Klein–Gordon levels of a spinless particle in a charge screened by an exponential cloud, from both sides

In the continuum in three dimensions (ħ = c = 1, unit mass), (E − V)²ψ = (1 − ∇²)ψ with V = −0.35(1/r + 0.01)e^(−0.02r). The less singular solution is taken at r = 0. Bound the lowest positive E for ℓ = 0, ℓ = 1 and ℓ = 2. Errors are relative to the binding energy 1 − E.

Bounds are rounded outwards (lower ones down, upper ones up). Errors come from the printed numbers.

In each sector, and for any φ(r), completing a square gives 1 − ∇² ≥ M = 1 + φ′ + (2ℓ + 2)φ/r − φ². A solution needs (E − V)² ≥ M somewhere, and V ≤ 0, so E ≥ inf L with L = V + √M. From above, a trial energy E < 1 is at or above the level once ⟨(E − V)²⟩ ≥ 1 + ⟨p²⟩ in some state, so any reduced radial function u gives E ≤ ⟨V⟩ + √(1 + ⟨p²⟩ − ⟨V²⟩ + ⟨V⟩²). From a simple start, and with coefficients from convex optimization, each step adds the term that does best and can be rounded and proved in interval arithmetic, with near ties going to the shorter formula. A few of the others, picked by rank, are compared with it, using unrounded and uncertified optima. The tables give L at a few radii, the lower bound's error, and the time to round and prove it. Errors are measured from the middle of a validated node count's interval.

Take ℓ = 0. As V ≥ −0.35/r, N = ½ + √(0.25 − 0.1225) ≈ 0.857071 gives E ≥ N/√(N² + 0.1225) ≥ 0.9257 (5.1%).
1. With φ = 0.15/r + 0.374, M = 0.1275/r² + 0.6358/r + 0.860124 and L ≥ 0.9274, tightest at r ≈ 0.90 and ∞.
2. Adding r/(10 + r) removes 83% of the error. That gain would be 96% as large with e^(−0.1r) and 42% with e^(−2r). With φ = 0.143/r + 0.38 − 0.01r/(10 + r), M = 0.122551/r² + 0.65132/r + 0.8556 − 0.02714/(10 + r) + 0.0076r/(10 + r) + 0.01r/(10 + r)² − 0.0001r²/(10 + r)² and L ≥ 0.92896, tightest at r ≈ 2.2.
3. Adding r/(100 + r²) removes 94% of the error. That gain would be 99% as large with r e^(−0.1r) and 47% with 1/(1 + r). With φ = 0.14293/r + 0.37826 − 0.009r/(10 + r) + 0.0672r/(100 + r²), φ′ + 2φ/r = 0.14293/r² + 0.75652/r − 0.018(15 + r)/(10 + r)² + 0.0672(300 + r²)/(100 + r²)² and L ≥ 0.929259, tightest at r ≈ 1.3 and 5.3.
4. Adding r/(4 + r²) removes 42% of the error. That gain would be 83% as large with e^(−r) and 53% with e^(−0.2r). With φ = 0.14293/r + 0.37807 − 0.0087r/(10 + r) + 0.0654r/(100 + r²) + 0.00058r/(4 + r²), φ′ + 2φ/r = 0.14293/r² + 0.75614/r − 0.0174(15 + r)/(10 + r)² + 0.0654(300 + r²)/(100 + r²)² + 0.00058(12 + r²)/(4 + r²)² and L ≥ 0.929267, tightest at r ≈ 1.7 and 4.6.
A node count gives 0.92927794 < E < 0.92927795.
step | L(0.3) | L(1.3) | L(3) | L(5.5) | L(10) | error | time
1 | 0.9335 | 0.9279 | 0.9291 | 0.9298 | 0.9302 | 2.7% | 50 ms
2 | 0.93110 | 0.92913 | 0.92902 | 0.92942 | 0.93005 | 0.45% | 0.1 s
3 | 0.929407 | 0.929259 | 0.929273 | 0.929260 | 0.929428 | 0.027% | 0.3 s
4 | 0.929271 | 0.929268 | 0.929270 | 0.929271 | 0.929452 | 0.015% | 0.4 s
u = r e^(−0.43r) has ⟨p²⟩ = 0.1849, ⟨V⟩ ≈ −0.14700 and ⟨V²⟩ ≈ 0.04426, so the root is about 1.07808 and E ≤ 0.9311 (2.6%). u = r^0.86 e^(−0.379r) has ⟨p²⟩ ≈ 0.19950139, ⟨V⟩ ≈ −0.15074805 and ⟨V²⟩ ≈ 0.05576777, so the root is about 1.08002713 and E ≤ 0.9292791 (0.0016%). The Schrödinger level, near 0.94224 with its rest mass, is too high by about 18%.

Take ℓ = 1. As V ≥ −0.35/r, N = ½ + √(2.25 − 0.1225) ≈ 1.95860 gives E ≥ N/√(N² + 0.1225) ≥ 0.9844 (29%).
1. With φ = 0.2/r + 0.16, M = 0.56/r² + 0.576/r + 0.9744 and L ≥ 0.98693, tightest at r ≈ 7.8.
2. Adding r e^(−0.05r) removes 88% of the error. That gain would be 98% as large with r/(400 + r²). With φ = 0.12/r + 0.156 + 0.00213r e^(−0.05r), M = 0.3456/r² + 0.58656/r + 0.975664 + 0.0101388e^(−0.05r) − 0.00077106r e^(−0.05r) − 0.0000045369r²e^(−0.1r) and L ≥ 0.98775, tightest at r ≈ 6.2, 20 and ∞.
3. Adding r/√(100 + r²) removes 73% of the error. That gain would be 99% as large with r/(25 + r²). With φ = 0.0415/r + 0.177 + 0.0023r e^(−0.05r) − 0.02164r/√(100 + r²), φ′ + 4φ/r = 0.1245/r² + 0.708/r + 0.000115(100 − r)e^(−0.05r) − 0.08656(125 + r²)/(100 + r²)^(3/2) and L ≥ 0.987831, tightest at r ≈ 7.2 and 18.
A node count gives 0.987860673 < E < 0.987860674.
step | L(3) | L(7.7) | L(13) | L(20) | L(30) | error | time
1 | 0.99526 | 0.98694 | 0.98749 | 0.98822 | 0.98878 | 7.7% | 50 ms
2 | 0.98969 | 0.98779 | 0.98782 | 0.98776 | 0.98792 | 0.91% | 0.1 s
3 | 0.988163 | 0.987833 | 0.987847 | 0.987836 | 0.988026 | 0.24% | 0.2 s
u = r² e^(−0.18r) has ⟨p²⟩ = 0.0324, ⟨V⟩ ≈ −0.02804477 and ⟨V²⟩ = 0.0011163705525, so the root is about 1.01590853 and E ≤ 0.9878638 (0.026%). u = r^1.95 e^(−0.175r) has ⟨p²⟩ ≈ 0.032222591, ⟨V⟩ ≈ −0.027955786 and ⟨V²⟩ ≈ 0.001120818, so the root is about 1.015816568 and E ≤ 0.98786079 (0.00096%).

Take ℓ = 2. As V ≥ −0.35/r, N = ½ + √(6.25 − 0.1225) ≈ 2.97538 gives E ≥ N/√(N² + 0.1225) ≥ 0.99315 (95%).
1. With φ = 0.7/r + 0.09, M = 3.01/r² + 0.414/r + 0.9919 and L ≥ 0.99592, tightest at r ≈ 21 and ∞.
2. Adding r e^(−0.02r) removes 87% of the error. That gain would be 99.7% as large with r/(100 + r). With φ = 0.37/r + 0.084 + 0.00122r e^(−0.02r), M = 1.7131/r² + 0.44184/r + 0.992944 + 0.0076372e^(−0.02r) − 0.00022936r e^(−0.02r) − 0.0000014884r²e^(−0.04r) and L ≥ 0.99641, tightest at r ≈ 18 and 55.
3. Adding 1/(100 + r) removes 93% of the error. That gain would be 99% as large with r e^(−0.1r). With φ = 0.04/r + 0.0838 + 0.00039r e^(−0.02r) + 3.07/(100 + r), φ′ + 6φ/r = 0.2/r² + 0.5028/r + 0.0000078(350 − r)e^(−0.02r) + 15.35(120 + r)/(r(100 + r)²) and L ≥ 0.9964793, tightest at r ≈ 13 and 32.
A node count gives 0.996484450 < E < 0.996484451.
step | L(10) | L(19) | L(29) | L(42) | L(60) | error | time
1 | 0.99969 | 0.99596 | 0.99615 | 0.99662 | 0.99701 | 16% | 40 ms
2 | 0.997330 | 0.996412 | 0.996458 | 0.996432 | 0.996415 | 2.1% | 0.1 s
3 | 0.9964892 | 0.9964819 | 0.9964797 | 0.9964846 | 0.9965190 | 0.15% | 0.3 s
u = r³ e^(−0.12r) has ⟨p²⟩ = 9/625 = 0.0144, ⟨V⟩ ≈ −0.0106594 and ⟨V²⟩ ≈ 0.0001518, so the root is about 1.0071553 and E ≤ 0.996496 (0.33%). u = r^2.93 e^(−0.113r) has ⟨p²⟩ ≈ 0.013387911, ⟨V⟩ ≈ −0.010168792 and ⟨V²⟩ ≈ 0.000139876, so the root is about 1.006653585 and E ≤ 0.99648480 (0.0099%).

Without the node counts, the best bounds above put the steps from one of these levels to the next between 0.058551 and 0.058594, and between 0.008618 and 0.008654.